The saturation field of the spin-(3/2, ½) Ising–Heisenberg bond-alternating chain with single-ion anisotropy

Each cell n ∈ ℤ has spins aₙ and bₙ of lengths 3/2 and ½ (ħ = 1), and

H = H₀ − h Sᶻ_total, with H₀ = Σₙ [−aᶻₙbᶻₙ + bₙ·aₙ₊₁ − (aᶻₙ)²].

Bracket h_sat, the least h at which the polarized state is a ground state.

Bounds, and their ratios to the one-magnon threshold h₁, are rounded outwards (lower ones down, upper ones up), but values after ≈ are rounded to the nearest. Those ratios and the excesses come from the printed numbers.

The polarized state has ⟨H₀⟩ = −3/4 + 3/4 − 9/4 = −2.25 per cell. A magnon (one spin lowered by a step) of momentum k costs an eigenvalue of h + T, where the Hermitian matrix T has

T_aa = 2, T_bb = 0, T_ab = 0.5√3 e^(−ik).

At every k, det(h + T) = h² + 2h − 0.75. The largest root in h is the same at every k (a flat band). Below it a magnon lowers the energy, so h_sat ≥ h₁ = (−2 + √7)/2 ≈ 0.32288.

For each spin let ν = s − Sᶻ and β = S⁺/√(2s). Then, summing the quadratic form over sites, H = const + β†(h + T)β + V, with

V = Σₙ [−ν(aₙ)ν(bₙ) + ν(bₙ)ν(aₙ₊₁) + (h − 1) ν(aₙ)(ν(aₙ) − 1)/3].

Magnons attract through ν(aₙ)ν(bₙ) and ν(aₙ)(ν(aₙ) − 1), so h₁ might not suffice.

N magnons that change H₀ by E prove h_sat ≥ −E/N. A site named twice is lowered twice. On Bloch sums of the magnon pairs a₁b₁, a₁a₂, b₁b₂ and b₁a₃ with momentum 0, H₀ changes by [[1, 0.5√3, 0.5√3, 0], [0.5√3, 4, 0, 0.5√3], [0.5√3, 0, 0, 0.5√3], [0, 0.5√3, 0.5√3, 2]], with lowest level at most −0.7989, so h_sat ≥ 0.3994, above h₁. Each row below limits the span from the first magnon to the last, in sites ordered a₁, b₁, a₂, …, which cramps the larger N.

N | greatest span | states | momentum | mean span | h_sat ≥ | above h₁?
2 | 48 | 97 | 0 | 1.9 | 0.39945 | yes
3 | 24 | 601 | 0 | 3.9 | 0.41836 | yes
4 | 12 | 668 | 0 | 1.1 | 0.82308 | yes
5 | 8 | 496 | 0 | 3.1 | 0.72899 | yes
6 | 6 | 269 | 0 | 5.1 | 0.68253 | yes

The four magnons favour a₁a₁a₁b₁ (94.5%), a₁a₁a₁a₂ (2.7%) and b₁a₂a₂b₂ (2.7%), with the rest spread over other configurations. A matrix-product state of bond dimension 8 has ⟨H₀⟩ ≤ −3.896603 and ⟨Sᶻ⟩ ≥ −0.000001 per cell, which gives h_sat ≥ (−2.25 + 3.896603)/(2 + 0.000001) ≥ 0.82330.

From above, H is the sum of the translates of

K = −aᶻ₁bᶻ₁ + b₁·a₂ − (1/2) [(aᶻ₁)² + (aᶻ₂)²] − h[(1/2) (aᶻ₁ + aᶻ₂) + bᶻ₁],

whose polarized state lies below all its states with 1, 2, 3 and 4 magnons beyond h ≈ 0.823, 0.457, 1.11803 and 0.689 respectively (no larger number needs more than the highest of these), so h_sat ≤ 1.119. Longer runs of sites, and added terms that cancel between translates, give these upper bounds:

best cluster tried of each length | equal shares | best terms added | excess over 0.82330 | time
a₁b₁a₂ | 1.119 | 0.8265 | 0.39% | 0.07 s
b₁…a₃ | 1.680 | 0.82335 | 0.0061% | 0.1 s
a₁…a₃ | 1.121 | 0.82331 | 0.0012% | 0.2 s

So 0.82330 ≤ h_sat ≤ 0.82331, which is 2.5 to 2.6 times h₁. The lower bound comes from the matrix-product state, and the upper from the row a₁…a₃, by separate certificates that are not printed.

With coupling g on (aᶻₙ)², and 2, 3 and 4 magnons kept within spans of only 32, 16 and 10 sites, which can understate or hide their binding:

g | h₁ | reached at | from 2 to 4 magnons | best upper bound on a₁…b₃
−0.25 | (−1 + √13)/4 ≈ 0.6514 | every k | 0.8583 (N = 4) | 0.9070
−0.5 | 0.5 | every k | 0.8402 (N = 4) | 0.8408
−1.5 | (−3 + 2√3)/2 ≈ 0.2321 | every k | 0.8113 (N = 4) | 0.8115
−2 | (−4 + √19)/2 ≈ 0.1794 | every k | 0.8028 (N = 4) | 0.8029
−3 | (−6 + √39)/2 ≈ 0.1225 | every k | 0.7913 (N = 4) | 0.7914